Is there a gap in a qubit chain with the move 010 ↔ 100?

Each site of an infinite chain has the states |0⟩, |1⟩, and H = Σhᵢ, where hᵢ acts on 3 consecutive sites as P₁ + (1/2)P₂, with orthogonal projectors on
P₁: |010⟩ − 2|100⟩
P₂: the span of |101⟩, |110⟩, |111⟩
Bound Δ, the infimum of the positive spectrum over all finite defects and domain walls between zero-energy states.

All bounds are rounded outwards (lower ones down, upper ones up). The percentage width comes from the printed bounds, as does the percentage after “at least”, which is rounded down.

The moves conserve the count N(1). Up to period 3, the repeating pattern on which no term acts is 0.

Upper bounds. H maps a finite defect in such patterns only to other shapes and positions of it, and any positive level among these is at least Δ (z is the Bloch phase per step, tried at ±1). A search of hundreds of defects for low levels gave this example:
- …000 1 000… only hops, in steps of 1. On it 5H = 5 − 2z − 2z⁻¹. At z = 1 this is 1/5.

On 4 sites, h₁+h₂ splits the strings on which it acts into connected classes:
0010 0100 1000: [[1,−2,0], [−2,5,−2], [0,−2,4]]/5, eigenvalues 0, 3/5, 7/5
0101 1001: [[7,−4], [−4,8]]/10, characteristic polynomial 10x² − 15x + 4, eigenvalues (15 − √65)/20, (15 + √65)/20
0110 (and 2 more with this spectrum): 1/2
1010 1100: [[7,−4], [−4,13]]/10, eigenvalues 1/2, 3/2
1101 (and 2 more with this spectrum): 1

On 5 sites, h₁+h₂+h₃ has these classes:
00010 00100 01000 10000: [[1,−2,0,0], [−2,5,−2,0], [0,−2,5,−2], [0,0,−2,4]]/5, characteristic polynomial x(x − 1)(25x² − 50x + 17), eigenvalues 0, (5 − 2√2)/5, 1, (5 + 2√2)/5
00101 01001 10001: [[7,−4,0], [−4,10,−4], [0,−4,8]]/10, characteristic polynomial 50x³ − 125x² + 87x − 16, eigenvalues 0.292, 0.752, 1.46
00110 (and 1 more with this spectrum): 1/2
01010 01100 10010 10100 11000: [[9,−4,−4,0,0], [−4,13,0,0,0], [−4,0,10,−4,0], [0,0,−4,15,−4], [0,0,0,−4,13]]/10, eigenvalues 0.376, 0.867, 1.20, 1.60, …
01011 10011: [[7,−4], [−4,8]]/10, characteristic polynomial 10x² − 15x + 4, eigenvalues (15 − √65)/20, (15 + √65)/20
01101 (and 5 more with this spectrum): 1
10101 11001: [[12,−4], [−4,13]]/10, characteristic polynomial 10x² − 25x + 14, eigenvalues (25 − √65)/20, (25 + √65)/20
11010 11100: [[6,−2], [−2,9]]/5, eigenvalues 1, 2
11101 (and 2 more with this spectrum): 3/2

A short certificate, checked exactly, is M = 0.45{h₁,h₂} + 0.55{h₂,h₃} + {h₁,h₃} + ΣᵢΣ_P aᵢ(P) g(P) Pᵢ ≥ 0, where h = Σg(P) P:
projector | g | a₁, a₂, a₃ | g − Σa
P₁ | 1 | 0.2, 0.4, 0.21 | 0.19
P₂ | 1/2 | −0.05, 0.2, 0.16 | 0.19
The anticommutators have total weight 1 at each distance up to 2, as in H², and farther terms commute and have products ≥ 0. So the translates of M add up to at most H² − 0.19H, and Δ ≥ 0.19.

Lower bounds. Let εₘ be the least nonzero level of m consecutive terms with open ends. Terms more than 2 apart commute, so their products are ≥ 0, and ‖h‖ ≤ 1. Squaring the block and adding its translates, as Knabe did, then gives Δ ≥ (mεₘ − 2²)/(m − 2), which no length below makes positive. More flexibly, a semidefinite program makes Σᵢⱼhᵢhⱼ/(m − |i − j|) − γΣhᵢ/m + Y⊗1 − 1⊗Y ≥ 0 on the block, where Y acts on the excited states of m − 1 terms, within each class of strings that they connect. Over all translates Y cancels and only distant products are missing, so H² ≥ γH and Δ ≥ γ.
m | largest matrix | εₘ ≥ | in the class of | unknowns in Y | γ | seconds
3 | 5 | 0.2923 | 00101 | 15 | 0.199999 | 0.07
4 | 9 | 0.2650 | 000101 | – | not run | 0.02
5 | 14 | 0.2489 | 0000101 | – | not run | 0.03
6 | 28 | 0.2384 | 00000101 | – | not run | 0.05
7 | 48 | 0.2312 | 000000101 | – | not run | 0.1
8 | 90 | 0.2259 | 0000000101 | – | not run | 0.2
9 | 165 | 0.2219 | 00000000101 | – | not run | 0.5

What mattered at m = 3. Each version of that inequality is limited by a worst block state (uncertified), whose products at distance 0, 1, … add up to about the best γ, in units of its energy. With Y = 0 it has 16, 37, 47% of its energy on successive terms, whereas Y forces equal shares.
version | % of its energy in the leading parts of h | products by distance | γ
Y = 0 | P₁: 53, P₂: 47 | 0.7652, −0.6878, ≈0 | 0.0773
full | P₁: 100 | 1.000, −0.800, ≈0 | 0.199999

So 0.199999 ≤ Δ ≤ 1/5, a width of under 0.001% of the upper bound. The level ε₉ exceeds Δ by at least 10%.